How small can Bi⁵⁰⁺ be?

Bi⁵⁰⁺ (arsenic-like bismuth) has 33 electrons and a fixed nucleus, with H = Σᵢ(−½∇ᵢ² − 83/rᵢ) + W (continuum, nonrelativistic, atomic units), where W sums 1/rᵢⱼ over 528 pairs. What do bounds on energies prove about ⟨Σrᵢ⟩, ⟨Σrᵢ²⟩ and ⟨Σ1/rᵢ²⟩ in an exact ground state, of energy E?

Bounds are rounded outwards (lower ones down, upper ones up), as are the two percentages that pin ⟨Σ1/rᵢ²⟩. The gap and percentages come from the printed numbers.

The Hartree–Fock determinant [Ar] 3d¹⁰ 4s² 4p³ ⁴S° gives E ≤ −18266. So for an observable A and any number t, a lower bound L on H + tA gives, in the ground state, t⟨A⟩ ≥ L − E ≥ L + 18266. Smearing the 33 electrons to Gaussians of width s lowers their repulsion, and their difference from a screening charge (charges q shaped like exp(−r²/a²)) has a positive Coulomb energy. Dropping that square gives Onsager's inequality W ≥ Σᵢu(rᵢ) − D, with u(r) = maxₛ[Σq erf(r/√(a² + s²))/r − 1/(√(2π)s)] and D = ΣΣqq′/√(π(a² + a′²)). That leaves independent electrons, whose lowest levels we add up. At t = 0, (q, a) = (1.6, 0.017), (5.8, 0.049), (17.1, 0.13), (8.5, 0.29) gives D ≤ 3331.66 (the unrounded sum of self-energies near 60.1, 274, 897, 99.4 and cross terms near 202, 235, 52.8, 806, 189, 516). At a few radii, with one term for each Gaussian and the smeared electron's self-energy last, adding the terms as rounded:

r | best s | u(r) | screened charge 83 − ru
0.01 | 0.012 | 81 + 128 + 148 + 33 − 33 = 357 | 79.4
0.02 | 0.015 | 63 + 122 + 146 + 33 − 27 = 337 | 76.3
0.05 | 0.024 | 31.5 + 93.4 + 139.3 + 32.6 − 16.6 = 280.2 | 69.0
0.1 | 0.039 | 16.0 + 56.6 + 120.1 + 31.5 − 10.2 = 214.0 | 61.6
0.2 | 0.069 | 8.0 + 29.0 + 80.8 + 27.9 − 5.8 = 139.9 | 55.0
0.5 | 0.20 | 3.20 + 11.59 + 34.10 + 16.24 − 1.99 = 63.14 | 51.4
1 | 0.45 | 1.60 + 5.79 + 17.06 + 8.43 − 0.89 = 31.99 | 51.0

Lower bounds on the filled levels of −½∇² − 83/r + u are 1s² −3104.50, 2s² −611.47, 2p⁶ −594.83, 3s² −218.06, 3p⁶ −210.15, 3d¹⁰ −195.34, 4s² −108.04, 4p³ −104.47, so E ≥ −15180.83 − 3331.66 ≥ −18513. That gap, 247 or 1.4% of the upper bound's size, gets divided by t, so t can't be small, while a large t distorts the atom.

The virial theorem puts the kinetic energy at T ≤ 18513. Hardy's inequality gives ⟨Σ1/rᵢ²⟩ ≤ 8T ≤ 148104. Filling oscillator shells, 2 × 1.5 + 6 × 2.5 + 12 × 3.5 + 13 × 4.5 = 118.5, gives ⟨Σrᵢ²⟩ ≥ 118.5²/2T ≥ 0.37. Filling hydrogenic ones gives ⟨Σ1/rᵢ⟩ ≤ 2√((2/2 + 8/8 + 18/18 + 5/32)T) ≤ 484, so ⟨Σrᵢ⟩ ≥ 33²/484 ≥ 2.25. Adding tA to the one-electron potential, and refitting the screening, gives, around the best t:

A | t | L | ⟨A⟩
Σ1/rᵢ² | −0.015 | −19093 | ≤ 55134
Σ1/rᵢ² | −0.03 | −19764 | ≤ 49934
Σ1/rᵢ² | −0.07 | −22302 | ≤ 57658
Σ1/rᵢ² | 0.02 | −17845 | ≥ 21050
Σ1/rᵢ² | 0.05 | −17009 | ≥ 25140
Σ1/rᵢ² | 0.1 | −15915 | ≥ 23510
Σrᵢ | 200 | −17496 | ≥ 3.85
Σrᵢ | 500 | −16138 | ≥ 4.25
Σrᵢ | 1000 | −14090 | ≥ 4.17
Σrᵢ² | 700 | −17783 | ≥ 0.69
Σrᵢ² | 1500 | −17174 | ≥ 0.72
Σrᵢ² | 3000 | −16196 | ≥ 0.69

With the term 1500r², (q, a) = (1.6, 0.017), (5.2, 0.048), (16.4, 0.12), (9.8, 0.18) gives D ≤ 3809.88 and, per electron, the lower bounds 1s² −3081.23, 2s² −581.55, 2p⁶ −566.80, 3s² −154.49, 3p⁶ −150.91, 3d¹⁰ −145.97, 4f⁵ 7.29, so H + tA ≥ −13364.05 − 3809.88 ≥ −17174. Hence ⟨Σrᵢ²⟩ ≥ (−17174 + 18266)/1500 ≥ 0.72. Compared with t = 0, this filling has 5 more in 4f, with 2 fewer in 4s and 3 fewer in 4p.

With the term 500r, (q, a) = (1.6, 0.017), (5.8, 0.048), (20.1, 0.13), (5.4, 0.2) gives D ≤ 3803.17 and, per electron, the lower bounds 1s² −3070.33, 2s² −554.01, 2p⁶ −542.15, 3s² −118.87, 3p⁶ −115.31, 3d¹⁰ −110.19, 4f⁵ 39.73, so H + tA ≥ −12334.43 − 3803.17 ≥ −16138. Hence ⟨Σrᵢ⟩ ≥ (−16138 + 18266)/500 ≥ 4.25.

The term −0.03/r² lowers the effective l of s states to √(¼ − 0.06) − ½ = −0.064. Then (q, a) = (1.7, 0.016), (5.8, 0.048), (17.3, 0.13), (8.1, 0.29) gives D ≤ 3382.03 and, per electron, the lower bounds 1s² −3580.24, 2s² −661.39, 2p⁶ −607.95, 3s² −229.93, 3p⁶ −213.34, 3d¹⁰ −196.91, 4s² −112.32, 4p³ −105.75, so H + tA ≥ −16381.85 − 3382.03 ≥ −19764. Hence ⟨Σ1/rᵢ²⟩ ≤ (−19764 + 18266)/(−0.03) ≤ 49934.

For comparison, per electron in the determinant's (not canonical) orbitals:

subshell | ⟨1/r²⟩ | ⟨r⟩ | ⟨r²⟩
1s | 13626 | 0.0182 | 0.000444
2s | 1537 | 0.0764 | 0.00684
2p | 513 | 0.0646 | 0.00504
3s | 368 | 0.188 | 0.0403
3p | 123 | 0.179 | 0.0368
3d | 71.0 | 0.156 | 0.0280
4s | 126 | 0.366 | 0.150
4p | 42.0 | 0.361 | 0.147
sum over all 33 | 35966 | 5.40 | 1.37

So ⟨Σ1/rᵢ²⟩, of which 1s supplies 76%, is pinned between 69% and 139% of the determinant's value. The bound on ⟨Σrᵢ⟩ reaches 79% (from T alone, 42%), and that on ⟨Σrᵢ²⟩, of which 4p supplies 32%, reaches 53% (from T alone, 27%). Neither gets an upper bound, since for t < 0 the energy is unbounded below.